C–H stretches of 3-oxetanone with 3 quanta

In 3-oxetanone (SMILES O=C1COC1), take 2 C–H bonds that share their C atom, namely those of one CH₂ group, and no other motion. With Δrᵢ a bond's extension and Morse parameters a = 1.96 Å⁻¹, let xᵢ = aᵢΔrᵢ ∈ ℝ, pᵢ = −i∂/∂xᵢ and yᵢ = 1 − exp(−xᵢ). Masses, angles and B3LYP/def2-SVP force constants, rounded, give in cm⁻¹

H = 69.7(p₁² + p₂²) − 3.53p₁p₂ + 33500(y₁² + y₂²) + 650y₁y₂.

With eigenvalues E₀ ≤ E₁ ≤ … counted by multiplicity, enclose the cluster E₆ to E₉, in which the bonds share 3 quanta. All claims are about this model, not about experiment.

Bounds, including derived ones and the highest Ritz value, are rounded outwards (lower ones down, upper ones up), and the fraction paid for each cross term is rounded up. Percentages come from the printed numbers.

Uncoupled, the Morse levels are 3056.109(v + ½) − 69.7(v + ½)². In products of those states the cluster's diagonal energies are 11355.6 for |30⟩, |03⟩; 11637.1 for |21⟩, |12⟩. Moving one quantum gives elements such as ⟨30|H|21⟩ = −35.7 and ⟨21|H|12⟩ = −41.3; for harmonic bonds 1 and 2 with a single quantum it would be −1.765·21.92 + 325/21.92 = −23.9, where 21.92 is √(33500/69.7). The eigenvalues of this block are the usual local-mode estimate, and are not bounds.

To count levels, pay for each cross term out of its two squares (2|ab| ≤ a² + b²). That leaves 0.974 of the pᵢ² terms and 0.99 of the yᵢ² terms, so H is at least a sum of Morse oscillators with levels 3000.999(v + ½) − 67.8878(v + ½)². It gives E₆ ≥ 11155.3, which is 193 too low. But it has just 10 states with at most 3 quanta, and the lowest of the others, |04⟩, proves E₁₀ ≥ 13613.2.

That is 1930 above the highest Ritz value in those 10 products, 11682.72, so Temple's inequality, with that Ritz vector's variance, gives E₉ ≥ 11675.43. For the other levels it would divide by spacings inside the cluster. Lehmann's method needs only the outer gap: if (H − λ)(H − 13613.2) is negative on a j-dimensional space, then E_(10−j) > λ. The table gives the distance between Lehmann's and Ritz's bounds before rounding (but with their floating-point margins), for three levels and for the widest in the cluster, which is also given relative to the cluster's spread of 332.

quanta in the basis | functions | E₀ | E₆ | E₉ | widest | widest/spread | time
≤ 3 | 10 | 0.0020 | 4.4 | 7.3 | 7.5 | 2.3% | 20 ms
≤ 5 | 21 | 2.2×10⁻⁵ | 0.80 | 0.63 | 1.5 | 0.45% | 30 ms
≤ 7 | 36 | 7.3×10⁻⁷ | 0.022 | 0.016 | 0.029 | 0.0087% | 40 ms
≤ 9 | 55 | 1.6×10⁻⁷ | 0.00088 | 0.00069 | 0.00092 | 0.00028% | 50 ms

The best enclosures are 3021.13897 ≤ E₀ ≤ 3021.13898 and the following. The last column is the Ritz state's weight on products with all quanta in one bond, uncertified.

level | enclosure | block's eigenvalue | which is | weight
E₆ | [11348.0780, 11348.0790] | 11349.80 | too high | 0.98
E₇ | [11350.3433, 11350.3443] | 11352.08 | too high | 0.99
E₈ | [11599.5941, 11599.5952] | 11601.45 | too high | 0.02
E₉ | [11680.1775, 11680.1783] | 11681.88 | too high | 0.01

The same calculation encloses the lower clusters. The lowest 2 levels of a cluster span [44.513, 44.514] with 1 quantum, [13.973, 13.974] with 2 and [2.2643, 2.2663] with 3. So for these C–H bonds the span provably shrinks from 1 to 3 quanta.

Gaps and ratios use the printed bounds unless stated. Intermediate decimals and uncertified values are each rounded from full precision.